Overlapping pair projectors on a graph of eight sites and eight bonds

Each site has d states, and Pᵢⱼ projects two sites on the pair state (i,j) = Σₖ|kk⟩/√d. Enclose the lowest eigenvalue E₀ of
  (a) H = −2P₁₂ − P₂₃ − P₂₄ − P₃₅ − 2P₃₆ − 2P₄₆ − P₄₇ − P₆₈, with d = 3
  (b) H = −4P₁₂ − 4P₂₃ − 4P₂₄ − 4P₃₅ − 2P₃₆ − 2P₄₆ − 4P₄₇ − P₆₈, with d = 3
  (c) H = −3P₁₂ − P₂₃ − P₂₄ − 3P₃₅ − P₃₆ − P₄₆ − 3P₄₇ − 3P₆₈, with d = 3

Bounds, including intermediate ones, are rounded outwards (lower ones down, upper ones up). Percentages come from the rounded numbers as printed.

(a) Giving each term its own lowest eigenvalue, E₀ ≥ −11. Two projectors that share a site obey PP′P = P/d², so their ranges overlap by 1/d. Divide each bond's coupling into weights w for its two ends. Around one site, Σ wP is then at most the top eigenvalue of the Gram matrix with diagonal w and other entries √(ww′)/d. That matrix is diagonal plus rank one, so a number λ, no less than any w, is at least that eigenvalue if Σ w/(dλ − (d − 1)w) ≤ 1. Split −H into the left sides of
  2P₁₂ + (1/2)P₂₃ + (1/2)P₂₄ ≤ 2.15, as 2/2.45 + 0.5/5.45 + 0.5/5.45 ≤ 0.9999
  (1/2)P₂₃ + P₃₅ + P₃₆ ≤ 1.46, as 0.5/3.38 + 1/2.38 + 1/2.38 ≤ 0.9883
  (1/2)P₂₄ + P₄₆ + P₄₇ ≤ 1.46, as 0.5/3.38 + 1/2.38 + 1/2.38 ≤ 0.9883
  P₃₆ + P₄₆ + P₆₈ ≤ 5/3, as 1/3 + 1/3 + 1/3 = 1
So E₀ ≥ −2021/300 ≥ −6.7367.

For an upper bound, take a + b + c with a = (1,2)(3,5)(4,6)(7,8), b = (1,2)(3,5)(4,7)(6,8), c = (1,2)(3,6)(4,7)(5,8). Two such products, drawn together, form loops, and overlap by d^(loops − pairs). Pᵢⱼ multiplies that by 1 if i and j are an odd number of steps apart on a loop, by 1/d if an even number, and by 1/d² if on different loops. So
  ⟨a|H|a⟩ = −(5 + 6/9) = −17/3
  ⟨a|b⟩ = 1/3, ⟨a|H|b⟩ = −(1/3)(7 + 4/9) = −67/27
  ⟨a|c⟩ = 1/9, ⟨a|H|c⟩ = −(1/9)(9 + 2/9) = −83/81
  ⟨b|H|b⟩ = −(5 + 6/9) = −17/3
  ⟨b|c⟩ = 1/3, ⟨b|H|c⟩ = −(1/3)(7 + 4/9) = −67/27
  ⟨c|H|c⟩ = −(5 + 6/9) = −17/3
and ⟨H⟩ = [−17/3 + 2·(−67/27) + 2·(−83/81) − 17/3 + 2·(−67/27) − 17/3]/[1 + 2·(1/3) + 2·(1/9) + 1 + 2·(1/3) + 1] = −2347/369 ≤ −6.3604.

Hence −6.7367 ≤ E₀ ≤ −6.3604, a gap of 7.3% of the trial energy's depth below the spectrum's mean (at −11/9). Numerically (uncertified) E₀ ≈ −6.5142, so the lower bound has 59% of the slack.

(b) Term by term, E₀ ≥ −25. Split −H into the left sides of
  4P₁₂ + 2P₂₃ + 2P₂₄ ≤ 4.83, as 4/6.49 + 2/10.49 + 2/10.49 ≤ 0.9977
  2P₂₃ + 4P₃₅ + (3/2)P₃₆ ≤ 4.68, as 2/10.04 + 4/6.04 + 1.5/11.04 ≤ 0.9974
  2P₂₄ + (3/2)P₄₆ + 4P₄₇ ≤ 4.68, as 2/10.04 + 1.5/11.04 + 4/6.04 ≤ 0.9974
  (1/2)P₃₆ + (1/2)P₄₆ + P₆₈ ≤ 1.21, as 0.5/2.63 + 0.5/2.63 + 1/1.63 ≤ 0.9938
So E₀ ≥ −77/5 = −15.4.

For an upper bound, take 3a + b + c with a = (1,2)(3,5)(4,7)(6,8), b = (1,5)(2,3)(4,7)(6,8), c = (1,7)(2,4)(3,5)(6,8). So
  ⟨a|H|a⟩ = −(13 + 12/9) = −43/3
  ⟨a|b⟩ = 1/3, ⟨a|H|b⟩ = −(1/3)(17 + 8/9) = −161/27
  ⟨a|c⟩ = 1/3, ⟨a|H|c⟩ = −(1/3)(17 + 8/9) = −161/27
  ⟨b|H|b⟩ = −(9 + 16/9) = −97/9
  ⟨b|c⟩ = 1/9, ⟨b|H|c⟩ = −(1/9)(21 + 4/9) = −193/81
  ⟨c|H|c⟩ = −(9 + 16/9) = −97/9
and ⟨H⟩ = [9·(−43/3) + 6·(−161/27) + 6·(−161/27) − 97/9 + 2·(−193/81) − 97/9]/[9 + 6·(1/3) + 6·(1/3) + 1 + 2·(1/9) + 1] ≤ −14.9042.

Hence −15.4 ≤ E₀ ≤ −14.9042, a gap of 4.1% of the trial energy's depth below the spectrum's mean (at −25/9). Numerically E₀ ≈ −15.1593, so the upper bound has 51% of the slack.

(c) Term by term, E₀ ≥ −16. Split −H into the left sides of
  3P₁₂ + (1/2)P₂₃ + (1/2)P₂₄ ≤ 3.14, as 3/3.42 + 0.5/8.42 + 0.5/8.42 ≤ 0.9960
  (1/2)P₂₃ + 3P₃₅ + (1/2)P₃₆ ≤ 3.14, as 0.5/8.42 + 3/3.42 + 0.5/8.42 ≤ 0.9960
  (1/2)P₂₄ + (1/2)P₄₆ + 3P₄₇ ≤ 3.14, as 0.5/8.42 + 0.5/8.42 + 3/3.42 ≤ 0.9960
  (1/2)P₃₆ + (1/2)P₄₆ + 3P₆₈ ≤ 3.14, as 0.5/8.42 + 0.5/8.42 + 3/3.42 ≤ 0.9960
So E₀ ≥ −12.56.

For an upper bound, take 4a + b with a = (1,2)(3,5)(4,7)(6,8), b = (1,2)(3,5)(4,6)(7,8). So
  ⟨a|H|a⟩ = −(12 + 4/9) = −112/9
  ⟨a|b⟩ = 1/3, ⟨a|H|b⟩ = −(1/3)(13 + 3/9) = −40/9
  ⟨b|H|b⟩ = −(7 + 9/9) = −8
and ⟨H⟩ = [16·(−112/9) + 8·(−40/9) − 8]/[16 + 8·(1/3) + 1] = −728/59 ≤ −12.3389.

Hence −12.56 ≤ E₀ ≤ −12.3389, a gap of 2.1% of the trial energy's depth below the spectrum's mean (at −16/9). Numerically E₀ ≈ −12.5198, so the upper bound has 82% of the slack.